Sharing out the kinetic energy in LiH₅⁷⁺ as a pentagonal pyramid

Nuclei 1–5 (charge 1) are at height z = 0, 1.7 from the z axis, at azimuths 0°, 72°, …, 288°; nucleus 6 (charge 3) is at (0,0,1.2). They are held fixed. An electron in ℝ³, at distances r₁, …, r₆ from them, has H = −½Δ − 1/r₁ − … − 1/r₅ − 3/r₆ in atomic units. How well do fragments of fewer than 6 nuclei bound its ground energy E from below?

Bounds are rounded outwards (lower ones down, upper ones up). Gaps, and the percentages of them closed, come from the printed bounds.

The point group C₅v makes the sites within {1–5} equivalent. The distances are
site | to 1 | to 2 | to 3 | to 4 | to 5 | to 6
1 | 0 | 1.998 | 3.23 | 3.23 | 1.998 | 2.08
6 | 2.08 | 2.08 | 2.08 | 2.08 | 2.08 | 0

If H is an average of Hamiltonians with charges on fewer sites, E is at least the average of their ground energies, since H's ground state is a trial state for each of these fragments. If each fragment's weight is shared among its images under C₅v, it's enough to match the total charges 5 on {1–5} and 3 on {6}. Single atoms do best with charge 8 each and the weights 5/8 and 3/8, which gives E ≥ −32. For more sites, a search with linear programs picks weights, and charges in steps of 0.5. Pairs are certified in spheroidal coordinates, larger fragments by Birman–Schwinger.

With nearest-neighbour pairs:
−½Δ − 4/r₁ − 4/r₂ (sites 1.998 apart) ≥ −10.05, weight 1/4
−½Δ − 4/r₁ − 4/r₆ (sites 2.08 apart) ≥ −9.96, weight 3/4
The charges add up: (1/4)(8) + (3/4)(4) = 5 on {1–5}; (3/4)(4) = 3 on {6}. So E ≥ −(1/4)(10.05) − (3/4)(9.96) ≥ −9.99.

With all pairs:
−½Δ − 4/r₁ − 4/r₃ (sites 3.23 apart) ≥ −9.24, weight 1/4
−½Δ − 4/r₁ − 4/r₆ (sites 2.08 apart) ≥ −9.96, weight 3/4
The charges add up: (1/4)(8) + (3/4)(4) = 5 on {1–5}; (3/4)(4) = 3 on {6}. So E ≥ −(1/4)(9.24) − (3/4)(9.96) ≥ −9.78.

With triples:
−½Δ − 2.5/r₁ − 2.5/r₃ − 3/r₆ (sites 3.23, 2.08, 2.08 apart) ≥ −6.95, weight 1
Its images average to H, so E ≥ −6.95.

With quadruples allowed, the search finds nothing better than −6.95.

All 6 nuclei together, with 17 Sturmian shells each, give −6.944 ≤ E ≤ −6.874 in 3.0 s. Gaps are measured from −6.874.
fragments | site sets tried | lower | gap/(−E) | previous gap closed | added time
atoms | 2 | −32 | 366% | – | –
nearest-neighbour pairs | 2 | −9.99 | 45% | 88% | 0.2 s
all pairs | 3 | −9.78 | 42% | 7% | 0.1 s
triples | 4 | −6.95 | 1.1% | 97% | 13 s
quadruples | 3 | −6.95 | 1.1% | 0% | 12 s
About 37% of the last gap is slack in the fragments' own floors, judging by uncertified energies.

By weight, the chosen pairs are 2.37 apart, against 2.44 over all 15 pairs. Searching again without one pair and its equivalents takes −9.78 to −15.90 for {1,6} and −9.99 for {1,3}. The pair bound lets each fragment choose its own state, with these uncertified moments:
state | ⟨−½Δ⟩ | ⟨1/r⟩ at 1–5 | ⟨1/r⟩ at 6
{1,3}, charges 4, 4 | 7.99 | 2.15 | –
{1,6}, charges 4, 4 | 7.83 | 2.22 | 2.22
all 6 | 4.5 | 0.486 | 2.98
On average they pay 7.87 of kinetic energy for 17.7 of attraction, where the real state pays 4.5 for 11.4.

The nuclei repel by at least 11.25, so the −9.99 from nearest-neighbour pairs, unlike the atoms' bound, puts this geometry above −4.5, the energy of Li²⁺ and 5 distant bare nuclei.